Using the spin of an open shell in a 2-RDM bound: 5 electrons in 6 orbitals of the radical [CH]=BS with its B–C–H4 angle at 180°

The radical CH₂BS (SMILES [CH]=BS), with its B–C–H4 angle set to 180°. It lies in the xy plane. Bond lengths in Å: C–B 1.34. We keep 5 electrons in 6 atom-centred combinations of ROHF/cc-pVDZ orbitals of the doublet, and freeze the other 24. They are 1 = sp(C→B), 2 = sp(B→C), 3 = p(C), 4 = p(B), 5 = pz(C), 6 = pz(B).

H = Σ h_pq E_pq + ½ Σ (pq|rs)(E_pq E_rs − δ_qr E_ps), where E_pq = a_p†a_q + b_p†b_q, and a and b annihilate up and down electrons. Our bounds are for this finite model, defined by these rounded integrals, with h_pq = h_qp, (pq|rs) = (qp|rs) = (rs|pq) and all others zero. All energies are in millihartree.
h11 = −2543, h22 = −1928, h33 = −2151, h44 = −1719, h55 = −2155, h66 = −1635, h12 = −642, h14 = −2, h34 = −131, h56 = −118
(11|11) = 901, (11|22) = 528, (11|33) = 638, (11|44) = 388, (11|55) = 636, (11|66) = 376, (22|22) = 638, (22|33) = 397, (22|44) = 506, (22|55) = 398, (22|66) = 490, (33|33) = 608, (33|44) = 318, (33|55) = 544, (33|66) = 300, (44|44) = 501, (44|55) = 310, (44|66) = 435, (55|55) = 604, (55|66) = 310, (66|66) = 472
(12|12) = 13, (13|13) = 90, (14|14) = 2, (15|15) = 89, (16|16) = 2, (23|23) = 7, (24|24) = 78, (25|25) = 7, (26|26) = 74, (34|34) = 7, (35|35) = 31, (36|36) = 1, (45|45) = 1, (46|46) = 24, (56|56) = 7
(11|12) = −4, (11|13) = 1, (11|14) = 1, (11|34) = −7, (11|56) = −10, (22|12) = 19, (22|56) = 1, (33|12) = −7, (33|13) = 1, (33|14) = 1, (33|34) = −12, (33|56) = −14, (44|12) = 4, (44|34) = −6, (44|56) = −6, (55|12) = −7, (55|14) = 1, (55|34) = −11, (55|56) = −15, (66|12) = 3, (66|34) = −7, (66|56) = −5
(12|34) = 6, (12|56) = 6, (13|14) = 4, (13|23) = 9, (13|24) = 28, (14|23) = 3, (14|24) = 4, (15|16) = 3, (15|25) = 10, (15|26) = 27, (16|25) = 3, (16|26) = 3, (23|24) = 12, (25|26) = 14, (34|56) = 4, (35|36) = −1, (35|46) = 5, (36|45) = 1

How cheaply can we narrow the window on the energy E of the lowest doublet, and how much comes from its spin alone? The variational 2-RDM (two-electron reduced density matrix) lower bound, or bootstrap, is a semidefinite program. Its unknowns are the one- and two-body moments (expectation values), and it minimizes ⟨H⟩ under conditions that the true state meets. The moments that it finds, the minimizer, need not be those of any state. They can be taken real, and averaged over spin rotations and the changes of orbitals' signs that leave H unchanged. For an open shell, averaging over rotations makes the program smaller but the bound weaker. We start with the sum rules ⟨N⟩ = 5, ⟨E_pq N⟩ = 5⟨E_pq⟩ and ⟨S²⟩ = ¾, and with ⟨O†O⟩ ≥ 0 for every O that removes two electrons (the P condition), adds two (Q) or moves one (G). Our plan from the start is to take the state with Sz = S in place of the average over rotations. In the first step we compare that with some cheap conditions, and then we set a target for the gap. At each later step we try further conditions, going on to larger ones, up to a limit, if none gains much. We shortlist them by their results, and from that list keep the cheapest that meets the target, or else the cheapest that gains at least two thirds as much as the best.

For orbital 1, say, α1 = a1†a1, β1 = b1†b1, α1′ = 1 − α1, n1 = E11, m1 = 2 − n1, q1 = n1 − 1, S1 is its spin, and s1 projects on single occupation. A configuration lists the number of electrons in each orbital. The upper bound comes from a trial state, here the lowest doublet eigenvector, at −7523.986. Its main configurations, with their weights rounded down, are 111110 24.7%, 201110 13.4%, 112010 9.1%, 021110 7.6%, 111101 7.3%, 112001 6.4%. Numbers are computed in floating point unless they are called proved. Proved bounds are rounded outwards. Unproved energies and gains can be off by 1 in their last digit, as we round them so that they add up. Working uses the printed numbers, an expectation value given without working uses the unrounded moments, and a 0 may be a small number rounded.

Step 1. P, Q and G give −7531.592, which leaves a gap of 7.606. We show a few of the moments, rounded, in units of 10⁻⁴. We mostly pick ones that differ a lot from the trial state's, or that a test below depends on.
moment | meaning | trial state | minimizer
q3 | excess electrons in p(C) | 1798 | 1509
S1·S2 | spin correlation of sp(C→B) and sp(B→C) | −3952 | −4041
S2·S3 | spin correlation of sp(B→C) and p(C) | −196 | −305
S2·S5 | spin correlation of sp(B→C) and pz(C) | −130 | −298
S3·S5 | spin correlation of p(C) and pz(C) | 269 | 667
S4·S5 | spin correlation of p(B) and pz(C) | −292 | −669
E65 | an electron from pz(C) to pz(B) | 4330 | 4488
Against the trial state, the minimizer changes the terms of H that move no electrons by −16.29. Among the others, it saves most on moving an electron from pz(C) to pz(B) (−5.21).

In this step we search separately for inequalities that involve the total spin, and reserve up to two numbered tests for them, even if other kinds of test promise more. To find the other numbered tests, we scan thousands of simple inequalities and equations at the minimizer, and pick a few that it breaks, favouring short ones with a large estimated gain.

(1) Let T = S1 + S2, the spin of sp(C→B) and sp(B→C), and R = S − T. They must couple to spin ½, so T·S = ½(S² + T² − R²) is 0 if T² = 0, and otherwise has these ranges: T² = ¾, −¼ to ¾; T² = 2, −½ to 1. So T² + 3 T·S ≥ 0.
⟨T²⟩ = ⟨¾ s1 + ¾ s2 + 2 S1·S2⟩ = ¾(5406) + ¾(5412) + 2(−4041) = 31.5
⟨T·R⟩ = ⟨S1·S3 + S1·S4 + S1·S5 + S1·S6 + S2·S3 + S2·S4 + S2·S5 + S2·S6⟩ = 263 + (−304) + 284 + (−147) + (−305) + 269 + (−298) + 131 = −107
With T·S = T² + T·R, ⟨T² + 3 T·S⟩ = ⟨4 T² + 3 T·R⟩ = 4(31.5) + 3(−107) = −195, which is impossible. The trial state gives 61. Mixing in 195/256 ≈ 76% of the trial state would repair it, so alone it can close at most that much of the gap.

(2) An odd number of electrons in sp(C→B), sp(B→C), p(C) and p(B) leaves a net spin. With Y = q1 + q2 + q3 + q4 + 1 and T = S1 + S2 + S3 + S4, Y + 2Tz is odd, so its square is at least 1, and averaging over rotations gives 3Y² + 4T² ≥ 3.
⟨Y²⟩ = ⟨5 + 2 q1 + 2 q2 + 2 q3 + 2 q4 − s1 − s2 − s3 − s4 + 2 q1q2 + 2 q1q3 + 2 q1q4 + 2 q2q3 + 2 q2q4 + 2 q3q4⟩ = 50000 + 2(1393) + 2(−1421) + 2(1509) + 2(−1940) − 5406 − 5412 − 6206 − 6088 + 2(−4583) + 2(−185) + 2(115) + 2(181) + 2(−117) + 2(−3687) = 9418
⟨T²⟩ = ⟨¾ s1 + ¾ s2 + ¾ s3 + ¾ s4 + 2 S1·S2 + 2 S1·S3 + 2 S1·S4 + 2 S2·S3 + 2 S2·S4 + 2 S3·S4⟩ = ¾(5406) + ¾(5412) + ¾(6206) + ¾(6088) + 2(−4041) + 2(263) + 2(−304) + 2(−305) + 2(269) + 2(−4411) = 276
⟨3Y² + 4T² − 3⟩ = 3(9418) + 4(276) − 30000 = −642, which is impossible. The trial state gives 232. So alone it can close at most 642/874 ≈ 73% of the gap.

Erdahl's T2 condition is ⟨O†O + OO†⟩ ≥ 0 for any sum O of products of a creator followed by two annihilators. The three-body terms cancel.
(3) This tests the amplitude for moving an electron from sp(C→B) to sp(B→C) with the T2 operators u = b2†a1a2, v = b1†a1a2 and w = b3†a1a3, writing (u,v) for ⟨u†v + vu†⟩.
(u,u) = ⟨α1α2β2′ + α1′α2′β2⟩ = ⟨½ s2 + ⅔ S1·S2⟩ = ½(5412) + ⅔(−4041) = 12
(v,v) = ⟨α1β1′α2 + α1′β1α2′⟩ = ⟨½ s1 + ⅔ S1·S2⟩ = ½(5406) + ⅔(−4041) = 9
(w,w) = ⟨α1α3β3′ + α1′α3′β3⟩ = ⟨½ s3 + ⅔ S1·S3⟩ = ½(6206) + ⅔(263) ≈ 3278
(u,v) = ⟨b2†b1 − b2†b1α1 − b2†b1α2⟩ = ⟨−½ E21n2 + ½ E21m1⟩ = −½(4111) + ½(4089) = −11
(u,w) = ⟨−a2†b3†b2a3⟩ = ⟨⅔ S2·S3⟩ = ⅔(−305) ≈ −203
(v,w) = ⟨−a2†b3†b1a3⟩ = ⟨−⅙ E21 − ⅙ E21q3 − ⅓ E31E23⟩ = −⅙(9750) − ⅙(1540) − ⅓(−5544) ≈ −34
For O = 15u + 10v + w, (O,O) = 225(12) + 100(9) + 3278 + 300(−11) + 30(−203) + 20(−34) = −3192, which is impossible. The trial state gives 3332. So alone it can close at most 3192/6524 ≈ 49% of the gap.

T1 is like T2, but for products of three annihilators. Braces limit O to some orbitals. Three sets in braces give the orbitals for each of O's three factors. Doublet or quartet limits O to that spin.
A condition's cost is its number of Lagrange multipliers: one for an equation or inequality, and r(r + 1)/2 for each spin block with r rows, which makes 2034 for P, Q and G. Its least eigenvalue is that of its matrix at the current minimizer, in the moments' units, with a row for each distinct product of operators. Its gain is the rise in the bound when we add it and solve again.
Instead of averaging over rotations, we can take the member |ψ⟩ of the multiplet with Sz = S. Its up and down moments are then separate unknowns, the sum rules say that N↑ − 3, N↓ − 2 and S₊ = Σ a_p†b_p annihilate it, and each block has one change in Sz instead of one spin.
To search for good orbitals for a type of condition, we estimate the gains of many choices, solve with up to three of the most promising, and list the best. Other candidates may just take the orbitals of a numbered test. In all we solve with 14 conditions, and list 10.
condition | cost | least eigenvalue | gain
(1) alone | 1 | – | 0.585
(2) alone | 1 | – | 0.326
(3) alone | 1 | – | 0.228
(3) with any coefficients | 6 | −10 | 0.233
(1) for every choice of orbitals | 15 | – | 0.585
T2 on {1,2}†{1,2}{3,4} | 172 | −35 | 0.921
quartet T1 | 210 | −13 | 0.303
T1 on {1,5}{2,6}{1,2,3,5,6} | 336 | −35 | 0.712
T1 on {1,3,4,5,6} | 875 | −126 | 1.194
P, Q and G for Sz = S | 5772 | – | 4.876
Taking Sz = S gains most in this table, but we put a low cap on the others' cost. Adding all of T1 instead would gain 3.206 at a cost of 2695. As planned, we take Sz = S from now on, and the gap falls to 2.730. We set a target of 0.3.

Step 2.
moment | meaning | trial state | minimizer
s1 | sp(C→B) singly occupied | 5298 | 5364
α3 − β3 | spin density of p(C) | 381 | 567
α5 − β5 | spin density of pz(C) | 7158 | 7033
S5·S6 | spin correlation of pz(C) and pz(B) | 0 | −77
E13E41 | electrons from p(C) to sp(C→B) and from sp(C→B) to p(B) | −5255 | −5138

(4) This tests the amplitude for moving an electron from p(C) to p(B) with the T2 operators u = a3†a1a2, v = a4†a1a2 and w = b3†b1a2.
(u,u) = ⟨α1α2α3′ + α1′α2′α3⟩ = ⟨α3 + α1α2 − α1α3 − α2α3⟩ = 6121 + 4 − 3502 − 2611 = 12
(v,v) = ⟨α1α2α4′ + α1′α2′α4⟩ = ⟨α4 + α1α2 − α1α4 − α2α4⟩ = 3888 + 4 − 2284 − 1601 = 7
(w,w) = ⟨β1α2β3′ + β1′α2′β3⟩ = ⟨β3 + β1α2 − β1β3 − α2β3⟩ = 5554 + 2591 − 3116 − 2564 = 2465
(u,v) = ⟨a4†a3 − a4†a3α1 − a4†a3α2⟩ = 4573 − 2649 − 1914 = 10
(u,w) = ⟨a1†b3†b1a3⟩ = −155
(v,w) = ⟨a4†b1†b3a1⟩ = 43
For O = 12u − 11v + w, (O,O) = 144(12) + 121(7) + 2465 − 264(10) + 24(−155) − 22(43) = −2266, which is impossible. The trial state gives 3598. So alone it can close at most 2266/5864 ≈ 39% of the gap.

(5) X = −q1 − q2, or 2 less the electrons in sp(C→B) and sp(B→C), takes integer values, so X² ≥ X.
⟨X⟩ = ⟨−q1 − q2⟩ = 21
⟨X²⟩ = ⟨4 − 3 α1 − 3 β1 − 3 α2 − 3 β2 + 2 α1β1 + 2 α1α2 + 2 β1α2 + 2 α1β2 + 2 β1β2 + 2 α2β2⟩ = 5
⟨½X(X − 1)⟩ = ½(5) − ½(21) = −8, which is impossible. The trial state gives 9.2. So alone it can close at most 8/17.2 ≈ 47% of the gap.

(6) In a doublet, the spins of p(C) and p(B) are correlated equally along every axis, since 3 S3z S4z − S3·S4 has spin 2, which can't couple ½ to ½.
⟨3 S3z S4z − S3·S4⟩ = ⟨½ α3α4 − ½ β3α4 − ½ α3β4 + a3†b4†b3a4 + ½ β3β4⟩ = ½(15) − ½(2771) − ½(3225) + 2978 + ½(4) = −10.5, which is impossible.

T2′ extends T2 by letting each of its two squares add its own single annihilators, on any of the same orbitals, to O. We can ask that a few orbitals have a positive reduced density matrix, with only the electron numbers and spins that the other orbitals can complete. Its higher moments are new unknowns, shared with any other condition on those orbitals. Spin-resolved P, Q and G count only the part of O|ψ⟩ whose spin equals its Sz = M ≥ 0. With O′ = [S₊, O] and O″ = [S₊, O′], its squared norm is ⟨O†O⟩ − ⟨O′†O′⟩/(2M + 2) + ⟨O″†O″⟩/(2(2M + 2)(2M + 3)). The quadrupole sum rules say that all two-body operators of spin 2 have zero expectation in a doublet.
We solve with 16 conditions, and list 12.
condition | cost | least eigenvalue | gain
(4) alone | 1 | – | 0.032
(5) alone | 1 | – | 0.063
(4) with any coefficients | 6 | −7.8 | 0.033
density matrix of {1,2} | 26 | – | 0.063
T1 on {1,2,6} | 92 | −6.0 | 0.045
quadrupole sum rules | 120 | – | 0.196
density matrix of {1,2,4} | 218 | – | 0.816
T2 on {1,2}†{3,4}{5,6} | 672 | −18 | 0.316
spin-resolved P | 786 | −4.0 | 0.054
spin-resolved Q | 786 | −0.01 | 0.000
T2′ on {3,4,5,6}†{1,2}{1,2} | 1076 | −13 | 0.244
spin-resolved G | 3294 | −14 | 0.360
We keep the density matrix of {1,2,4}, and the gap falls to 1.914.

Step 3.
moment | meaning | trial state | minimizer
q5 | excess electrons in pz(C) | −2799 | −2669
α3 − β3 | spin density of p(C) | 381 | 581
α5 − β5 | spin density of pz(C) | 7158 | 6990
S5·S6 | spin correlation of pz(C) and pz(B) | 0 | −108
E65 | an electron from pz(C) to pz(B) | 4330 | 4435

(7) This tests the amplitude for moving a pair from p(C) to p(B) with the T1 operators u = a5b5a6, v = a3b3a5, w = a4b4a5 and x = a4b4a6.
(u,u) = ⟨α5β5α6 + α5′β5′α6′⟩ = ⟨1 − α5 − β5 − α6 + α5β5 + α5α6 + β5α6⟩ = −4, which is already impossible
(v,v) = ⟨α3β3α5 + α3′β3′α5′⟩ = ⟨1 − α3 − β3 − α5 + α3β3 + α3α5 + β3α5⟩ = 1727
(w,w) = ⟨α4β4α5 + α4′β4′α5′⟩ = ⟨1 − α4 − β4 − α5 + α4β4 + α4α5 + β4α5⟩ = 2149
(x,x) = ⟨α4β4α6 + α4′β4′α6′⟩ = ⟨1 − α4 − β4 − α6 + α4β4 + α4α6 + β4α6⟩ = 1793
(u,v) = ⟨−a6†b5†b3a3⟩ = −69
(u,w) = ⟨−a6†b5†b4a4⟩ = −21
(u,x) = ⟨a5†b5†b4a4⟩ = −2
(v,w) = ⟨a4†b4†b3a3⟩ = 1543
(v,x) = 0
(w,x) = ⟨−a6†a5 + a6†a5α4 + a6†a5β4⟩ = −1102
For O = 8u + 2v − 2w − x, (O,O) = 64(−4) + 4(1727) + 4(2149) + 1793 + 32(−69) − 32(−21) − 16(−2) − 8(1543) − 4(0) + 4(−1102) = −1215, which is impossible. The trial state gives 494. So alone it can close at most 1215/1709 ≈ 71% of the gap.

(8) In a doublet, the spins of sp(B→C) and pz(C) are correlated equally along every axis, since S2·S5 − 3 S2z S5z has spin 2, which can't couple ½ to ½.
⟨S2·S5 − 3 S2z S5z⟩ = ⟨−½ α2α5 + ½ β2α5 + ½ α2β5 − a2†b5†b2a5 − ½ β2β5⟩ = −½(3092) + ½(3270) + ½(72) − 116 − ½(76) = −29, which is impossible.

The Brillouin conditions are ⟨[H, E_pq]⟩ = 0, which holds in any eigenstate.
We solve with 28 conditions, and list 12. From a long list like this one we also drop some at random, but never the best of all.
condition | cost | least eigenvalue | gain
(7) alone | 1 | – | 0.029
Brillouin conditions | 15 | – | 0.000
quadrupole sum rules | 120 | – | 0.252
T2′ on {3,4}†{6}{5,6} | 278 | −12 | 0.034
T1 on {3,4,5,6} | 620 | −24 | 0.207
spin-resolved Q | 786 | 0 | 0.001
spin-resolved P | 786 | −4.1 | 0.028
spin-resolved G | 3294 | −13 | 0.282
T2 on {1,2,3,4}†{5,6}{1,2,4} | 5856 | −12 | 0.292
all of T1 | 8610 | −29 | 0.919
T2′ on {1,2,5,6} | 9912 | −21 | 0.275
T2 on {1,2,3,4,5,6}†{3,4,5}{3,4,5,6} | 17334 | −28 | 0.285
The last addition has raised the gain of the quadrupole sum rules from 0.196 to 0.252. We keep all of T1, and the gap falls to 0.995.

Step 4.
moment | meaning | trial state | minimizer
q3 | excess electrons in p(C) | 1798 | 1745
α3 − β3 | spin density of p(C) | 381 | 454
α5 − β5 | spin density of pz(C) | 7158 | 7098
S5·S6 | spin correlation of pz(C) and pz(B) | 0 | −30
E65 | an electron from pz(C) to pz(B) | 4330 | 4353
Against the trial state, the minimizer changes the terms of H that move no electrons by −2.45. Among the others, it saves most on moving an electron from pz(C) to pz(B) (−0.78).

We solve with 11 conditions, and list 9.
condition | cost | least eigenvalue | gain
quadrupole sum rules | 120 | – | 0.043
density matrix of {1,2,3} | 218 | – | 0.021
spin-resolved P | 786 | −0.85 | 0.013
spin-resolved Q | 786 | −0.01 | 0.000
density matrices of {1,2,3}, {1,2,5}, {1,2,6} and {1,3,4} | 872 | – | 0.066
spin-resolved G | 3294 | −2.7 | 0.035
T2 on {1,2,3,4}†{1,2}{1,2,3,4} | 5112 | −1.6 | 0.015
T2′ on {1,2,3,4} | 9912 | −2.9 | 0.057
T2′ on {1,2,3,4,5} | 36960 | −14 | 0.439
We keep T2′ on {1,2,3,4,5}, and the gap falls to 0.556.

Step 5.
moment | meaning | trial state | minimizer
α3 − β3 | spin density of p(C) | 381 | 416
α5 − β5 | spin density of pz(C) | 7158 | 7123
S2·S6 | spin correlation of sp(B→C) and pz(B) | 37 | 49
S5·S6 | spin correlation of pz(C) and pz(B) | 0 | −16
E65 | an electron from pz(C) to pz(B) | 4330 | 4346

(9) In a doublet, the spins of sp(B→C) and pz(B) are correlated equally along every axis, since 3 S2z S6z − S2·S6 has spin 2, which can't couple ½ to ½.
⟨3 S2z S6z − S2·S6⟩ = ⟨½ α2α6 − ½ β2α6 − ½ α2β6 + a2†b6†b2a6 + ½ β2β6⟩ = ½(1122) − ½(1070) − ½(7) + (−36) + ½(7) = −10, which is impossible.

We solve with 8 conditions, and list 7.
condition | cost | least eigenvalue | gain
quadrupole sum rules | 120 | – | 0.091
density matrix of {1,2,3} | 218 | – | 0.000
spin-resolved P | 786 | −1.1 | 0.012
spin-resolved Q | 786 | 0 | 0.000
density matrices of {1,2,3}, {1,2,5}, {1,2,6} and {1,3,4} | 872 | – | 0.000
spin-resolved G | 3294 | −1.7 | 0.015
T2 on {1,2,5,6} | 8432 | −1.2 | 0.010
The last addition has raised the gain of the quadrupole sum rules from 0.043 to 0.091. We keep the quadrupole sum rules, and the gap falls to 0.465.

Step 6.
moment | meaning | trial state | minimizer
α3 − β3 | spin density of p(C) | 381 | 412
α5 − β5 | spin density of pz(C) | 7158 | 7128
S1·S6 | spin correlation of sp(C→B) and pz(B) | −38 | −49
S5·S6 | spin correlation of pz(C) and pz(B) | 0 | −15
E65 | an electron from pz(C) to pz(B) | 4330 | 4344

We solve with 7 conditions, and list 6.
condition | cost | least eigenvalue | gain
Brillouin conditions | 15 | – | 0.000
density matrix of {1,2,3} | 218 | – | 0.001
spin-resolved P | 786 | −0.72 | 0.006
spin-resolved Q | 786 | 0 | 0.000
spin-resolved G | 3294 | −1.5 | 0.042
T2′ on {2,3,4,5,6}†{1,2,4,5,6}{1,2,4,5,6} | 37706 | −2.9 | 0.193
The last addition has raised the gain of spin-resolved G from 0.015 to 0.042. We keep T2′ on {2,3,4,5,6}†{1,2,4,5,6}{1,2,4,5,6}, and the gap falls to 0.272.

That meets the target. All three spin-resolved conditions and the quadrupole sum rules, in place of our additions, would leave 2.209. Leaving out each addition in turn would lose 0.004, 0.119, 0.356, 0.037 and 0.193. So the density matrix of {1,2,4}, the costliest that the target can spare, could now be dropped, which would save 218 and leave a gap of 0.276. For comparison, P, Q and G for Sz = S would leave 1.245 with all of T1 at a cost of 8610, or 0.071 with all of T2′ at a cost of 109632.

For the conditions that we kept, the Lagrange multipliers write H as a constant plus terms with nonnegative expectation values (a sum-of-squares certificate, too long to print). Rounding them and the trial state, checking in exact arithmetic and rounding the result outwards proves −7524.258 ≤ E ≤ −7523.985.
Evaluating the certificate in the trial state shows where the remaining gap is, rounded so as to add up: 0.005 in P, 0.005 in Q, 0.040 in G, 0.003 in the density matrix of {1,2,4}, 0.060 in all of T1, 0.090 in T2′ on {1,2,3,4,5} and 0.069 in T2′ on {2,3,4,5,6}†{1,2,4,5,6}{1,2,4,5,6}. The other condition has under 0.001.